Cutting a C₂₁H₁₅ radical with four hexagons into fragments: lower bounds in the Hubbard model

The molecule is C₂₁H₁₅, with the SMILES [CH2]c1c2ccccc2cc2c1ccc1cccc(C=C)c12. Its 21 carbons, numbered in that order, have one π orbital each, and the 24 bonds are 1–2–…–20, 2–11, 3–8, 10–21, 14–21 and 18–21. The Hamiltonian is H = −t Σ hᵢⱼ + U Σ nᵢ↑nᵢ↓, where hᵢⱼ = Σσ (c†ᵢσ cⱼσ + h.c.) hops along a bond. Here t = 1 and U = 6, so energies are in units of t.

We bound E₀, the lowest energy of this finite lattice model with 21 π electrons, using interacting pieces of at most six atoms.

Bounds are rounded outwards (lower ones down, upper ones up, after a tiny safety margin that can shift even round values). Gaps and percentages come from the printed numbers.

From above, the best determinant found gives −7.695 and a matrix-product state of bond dimension 300 gives E₀ ≤ −9.732, with a hopping energy of −18.0. For a lower bound, put xᵢ = nᵢ − 1 and qᵢ = xᵢ²/2. Since Σxᵢ = 0, the on-site terms equal 6Σqᵢ. If H is cut into pieces, E₀ is at least the sum of their lowest eigenvalues, each taken over all electron numbers N and spins S (Anderson's bound).

Start with the bonds. Each term is shared equally among those of the 24 pieces that contain it. Like pieces share a row.

piece | how many | N, S | energy ≥
−h₁₂ + 6q₁ + 2q₂ | 1 | 2, 0 | −0.8285
−h₂₃ + 2(q₂ + q₃) | 7 | 2, 0 | −1.2361
−h₃₄ + 2q₃ + 3q₄ | 9 | 2, 0 | −1.1085
−h₄₅ + 3(q₄ + q₅) | 6 | 2, 0 | −1.0001
−h₁₉,₂₀ + 3q₁₉ + 6q₂₀ | 1 | 2, 0 | −0.7604

So E₀ ≥ −0.8285 − 7×1.2361 − 9×1.1085 − 6×1.0001 − 0.7604 = −26.2187. The pieces' ground states disagree: ⟨q₂⟩ is 0.073 in {1, 2} but 0.138 in {2, 11} (the trial state has 0.076). Moving a little of a term to the piece where it contributes the higher energy raises the sum.

The next table tunes the shares, then adds a free-electron piece that spans the whole graph (its minimum is −Σ|one-electron levels|), and then lets overlapping pieces trade terms Sᵢ·Sⱼ, xᵢxⱼ and longer hops that cancel in the sum. A piece that lies inside a larger one is dropped. A linking piece is a bond that those rings miss, with its neighbours if that makes at most six.

pieces | how many | atoms in each | equal | tuned | free piece | trades | gap/hopping energy | seconds
bonds | 24 | 2 | −26.22 | −25.92 | −21.39 | −21.39 | 65% | 7.6
stars (an atom and its neighbours) | 19 | 3–4 | −14.89 | −12.24 | −12.24 | −12.12 | 13% | 8.9
connected triples | 35 | 3 | −16.76 | −14.60 | −14.60 | −14.51 | 27% | 18
hexagons with linking pieces | 6 | 4–6 | −12.93 | −12.34 | −12.34 | −12.22 | 14% | 20
connected sets of four | 60 | 4 | −16.45 | −11.90 | −11.90 | −11.55 | 10% | 150
bonds with all their neighbours | 22 | 4–6 | −14.41 | −11.35 | −11.35 | −11.03 | 7.2% | 71

For the bonds with all their neighbours, the three steps remove 65%, 0% and 7% of the equal shares' gap. The stars end above the hexagons with linking pieces, although the latter have up to six atoms.

Here is a whole certificate on the stars, with the shares from the column “tuned” rounded. A piece's slack is its mean in the trial state less its bound.

piece | copies | N, S | energy ≥ | slack
−h₁₂ − 0.5(h₂₃ + h₂,₁₁) + 6q₁ + 5.8q₂ | 1 | tie, 3 to 5 electrons | −0.906 | 0.084
−0.5(h₂₃ + h₃₈) − 0.7h₃₄ + 0.1q₂ + 6.2q₃ + 1.2q₄ | 1 | 4, 1 | −0.835 | 0.215
−0.5(h₂,₁₁ + h₁₀,₁₁) − 0.6h₁₁,₁₂ + 0.1q₂ − 0.1q₁₀ + 6.1q₁₁ + 0.9q₁₂ | 1 | 3, 1/2 or 5, 1/2 | −0.794 | 0.228
−0.3h₃₄ − 0.4h₄₅ − 0.1q₃ + 3.6q₄ + 0.7q₅ | 1 | 2, 0 or 4, 0 | −0.392 | 0.088
−0.5h₃₈ − 0.7h₇₈ − 0.8h₈₉ − 0.1q₃ + 0.9q₇ + 6.1q₈ + 1.7q₉ | 1 | 3, 1/2 or 5, 1/2 | −1.026 | 0.241
−0.6h₄₅ − 0.5h₅₆ + 1.2q₄ + 5.4q₅ − 0.1q₆ | 1 | 3, 1/2 | −0.598 | 0.112
−0.5h₅₆ − 0.6h₆₇ − 0.1q₅ + 5.4q₆ + 1.4q₇ | 1 | 3, 1/2 | −0.584 | 0.102
−0.4h₆₇ − 0.3h₇₈ + 0.7q₆ + 3.7q₇ − 0.1q₈ | 1 | 2, 0 or 4, 0 | −0.385 | 0.090
−0.2(h₈₉ + h₉,₁₀) + 2.5q₉ + 0.2q₁₀ | 1 | 3, 1/2 | −0.197 | 0.066
−0.8h₉,₁₀ − 0.5(h₁₀,₁₁ + h₁₀,₂₁) + 1.8q₉ + 5.9q₁₀ + 0.1q₂₁ | 1 | 4, 1 | −0.918 | 0.218
−0.5(h₁₀,₂₁ + h₁₄,₂₁ + h₁₈,₂₁) + 0.2q₁₄ + 0.5q₁₈ + 6q₂₁ | 1 | 4, 1 | −0.722 | 0.213
−0.4h₁₁,₁₂ − 0.5h₁₂,₁₃ − 0.1q₁₁ + 4.2q₁₂ + q₁₃ | 1 | 3, 1/2 | −0.507 | 0.094
−0.5h₁₂,₁₃ − 0.4h₁₃,₁₄ + 0.9q₁₂ + 4.3q₁₃ − 0.1q₁₄ | 1 | 3, 1/2 | −0.507 | 0.106
−0.6h₁₃,₁₄ − 0.7h₁₄,₁₅ − 0.5h₁₄,₂₁ + 0.7q₁₃ + 6q₁₄ + 1.1q₁₅ − 0.1q₂₁ | 1 | 4, 1 | −0.907 | 0.214
−0.3h₁₄,₁₅ − 0.4h₁₅,₁₆ − 0.1q₁₄ + 3.9q₁₅ + 0.6q₁₆ | 1 | 2, 0 or 4, 0 | −0.381 | 0.093
−0.6h₁₅,₁₆ − 0.5h₁₆,₁₇ + q₁₅ + 4.8q₁₆ + 0.4q₁₇ | 1 | 3, 1/2 | −0.626 | 0.112
−0.5h₁₆,₁₇ − 0.4h₁₇,₁₈ + 0.6q₁₆ + 4.5q₁₇ − 0.1q₁₈ | 1 | 2, 0 or 4, 0 | −0.520 | 0.116
−0.6h₁₇,₁₈ − 0.4h₁₈,₁₉ − 0.5h₁₈,₂₁ + 1.1q₁₇ + 5.7q₁₈ + 0.2q₁₉ | 1 | 4, 1 | −0.710 | 0.171
−0.6h₁₈,₁₉ − h₁₉,₂₀ − 0.1q₁₈ + 5.8q₁₉ + 6q₂₀ | 1 | 3, 1/2 | −0.810 | 0.029

So E₀ ≥ −0.906 − 0.835 − 0.794 − 0.392 − 1.026 − 0.598 − 0.584 − 0.385 − 0.197 − 0.918 − 0.722 − 0.507 − 0.507 − 0.907 − 0.381 − 0.626 − 0.520 − 0.710 − 0.810 = −12.325. The slacks add up to 2.592, which is this certificate's gap up to rounding, and 9% of that lies in the piece on {3, 7, 8, 9}. The best entry in the table of all the cuts gives −11.03 ≤ E₀ ≤ −9.732.